The best order of 7 unequal inverse-square repellers in a linear harmonic trap

7 classical particles move on the x axis: 3 of kind A (charge q = 1, trap energy 0.5x²), 2 of kind B (charge q = 2, trap energy 0.5x²), 1 of kind C (charge q = 3, trap energy 0.5x²) and 1 of kind D (charge q = 4, trap energy 0.5x²). A pair at distance r adds qq′/r². Find the order in the ground state, and enclose its energy E₀.

Bounds, including the cost of other orders, are rounded outwards (lower ones down, upper ones up), and the closest rival's energy down and its slack up. Percentages come from the printed bounds.

Clusters first. Write each trap energy as kx²/2. The k total 7, so Lagrange's identity bounds the trap energy below by Σ_pairs kk′r²/14, and each pair can be minimized alone.
pair | number | energy | best r | minimum
AA | 3 | (1/14)r² + 1/r² | 1.934 | 0.5345
AB | 6 | (1/14)r² + 2/r² | 2.3 | 0.7559
AC | 3 | (1/14)r² + 3/r² | 2.546 | 0.9258
AD | 3 | (1/14)r² + 4/r² | 2.736 | 1.0690
BB | 1 | (1/14)r² + 4/r² | 2.736 | 1.0690
BC | 2 | (1/14)r² + 6/r² | 3.027 | 1.3093
BD | 2 | (1/14)r² + 8/r² | 3.253 | 1.5119
CD | 1 | (1/14)r² + 12/r² | 3.6 | 1.8516
So E₀ ≥ 20.68. The sum of a triple's three such pair energies has the minimum (certified as below) AAA 1.964 (×1), AAB 2.414 (×6), AAC 2.757 (×3), AAD 3.046 (×3), BAB 2.928 (×3), BAC 3.323 (×6), BAD 3.657 (×6), CAD 4.132 (×3), BBC 4.417 (×1), BBD 4.828 (×1), CBD 5.385 (×2). Each pair lies in 5 triples, and dividing the total by 5 gives E₀ ≥ 23.38. The 35 clusters of 4, divided by 10, give 26.08. The 21 clusters of 5, divided by 10, give 28.68.

In a fixed order each pair energy is convex in x′ − x, so it lies above its tangent at trial positions, a constant force 2qq′/r³. The particles then decouple. With G the net force on one from the others, minimizing kx²/2 − Gx gives E ≥ E_trial − Σ (kx − G)²/(2k) for that whole order. Take CBAAABD at −3.49, −1.86, −0.82, −0.02, 0.78, 1.82, 3.6. For each later particle, a row gives the distance, the pair energy and the force on that particle.
C₁ | 1.63, 2.2583, 2.7709 | 2.67, 0.4208, 0.3152 | 3.47, 0.2492, 0.1436 | 4.27, 0.1645, 0.0771 | 5.31, 0.2128, 0.0801 | 7.09, 0.2387, 0.0673
B₂ | 1.04, 1.8491, 3.556 | 1.84, 0.5907, 0.6421 | 2.64, 0.287, 0.2174 | 3.68, 0.2954, 0.1605 | 5.46, 0.2684, 0.0983
A₃ | 0.8, 1.5625, 3.9063 | 1.6, 0.3906, 0.4883 | 2.64, 0.287, 0.2174 | 4.42, 0.2047, 0.0926
A₄ | 0.8, 1.5625, 3.9063 | 1.84, 0.5907, 0.6421 | 3.62, 0.3052, 0.1686
A₅ | 1.04, 1.8491, 3.556 | 2.82, 0.503, 0.3567
B₆ | 1.78, 2.5249, 2.837
particle | G | kx | slack
C₁ | −3.4542 | −3.49 | 0.00064
B₂ | −1.9034 | −1.86 | 0.00094
A₃ | −0.8334 | −0.82 | 9.0×10⁻⁵
A₄ | −0.025 | −0.02 | 1.3×10⁻⁵
A₅ | 0.7764 | 0.78 | 6.5×10⁻⁶
B₆ | 1.8191 | 1.82 | 4.1×10⁻⁷
D₇ | 3.6205 | 3.6 | 0.00021
The rows' pair energies sum to 3.5443 + 3.2906 + 2.4448 + 2.4584 + 2.3521 + 2.5249, and the trap adds 16.5967. The minimum for CBAAABD is therefore in [33.2099, 33.2119].

trial for CBAAABD | lower | upper | gap/E₀
equal spacing 1.2 from −3.6, matched to the equilibrium | −60 | 39 | 298%
equilibrium rounded to 0.1 | 32.43 | 33.25 | 2.5%
equilibrium rounded to 0.01 | 33.2099 | 33.2119 | 0.0060%
equilibrium rounded to 0.001 | 33.211548 | 33.211646 | 0.00030%
Measured from the final upper bound, the cluster bounds leave 38%, 30%, 21% and 14%.

The closest rival, CBAABAD, taken at −3.53, −1.91, −0.87, −0.06, 0.91, 1.95, 3.5, has the unbalanced forces 0.002, 0.017, 0.087, −0.208, 0.199, −0.101, 0.013, so it can't go below its energy less its slack, 33.711 − 0.051 = 33.66. Certifying all 210 orders (up to reflection) at their equilibria, in interval arithmetic, took 0.3 s. The table has the lowest 14 and the highest two.
rank | order | spacings | E, at least
1 | CBAAABD | 1.62, 1.04, 0.80, 0.80, 1.04, 1.78 | 33.211642
2 | CBAABAD | 1.62, 1.04, 0.80, 0.98, 1.03, 1.55 | 33.710
3 | CABAABD | 1.40, 1.03, 0.98, 0.80, 1.04, 1.78 | 33.762
4 | CBBAAAD | 1.62, 1.24, 0.97, 0.80, 0.85, 1.54 | 33.841
5 | CBABAAD | 1.62, 1.04, 0.98, 0.97, 0.85, 1.54 | 33.908
6 | CAAABBD | 1.40, 0.85, 0.80, 0.97, 1.24, 1.78 | 33.970
7 | CAABABD | 1.40, 0.85, 0.97, 0.98, 1.05, 1.78 | 33.999
8 | BCAAABD | 1.57, 1.18, 0.80, 0.80, 1.04, 1.78 | 34.28
9 | CABABAD | 1.40, 1.02, 0.98, 0.98, 1.03, 1.55 | 34.29
10 | BBAAACD | 1.42, 1.04, 0.80, 0.80, 1.17, 1.95 | 34.48
11 | CABBAAD | 1.40, 1.02, 1.17, 0.97, 0.85, 1.54 | 34.58
12 | CAABBAD | 1.39, 0.85, 0.97, 1.17, 1.03, 1.55 | 34.62
13 | BCAABAD | 1.56, 1.18, 0.81, 0.98, 1.03, 1.55 | 34.80
14 | BCBAAAD | 1.55, 1.39, 0.97, 0.80, 0.85, 1.54 | 35.02
209 | AABCDBA | 0.92, 0.97, 1.28, 1.57, 1.44, 1.08 | 44.44
210 | AABDCBA | 0.92, 0.97, 1.39, 1.57, 1.33, 1.08 | 44.59
The first equilibrium's energy is at most 33.211643. So 33.211642 ≤ E₀ ≤ 33.211643, and the ground state is CBAAABD. Any inequivalent order costs at least 0.49 more, about 1.5% of E₀.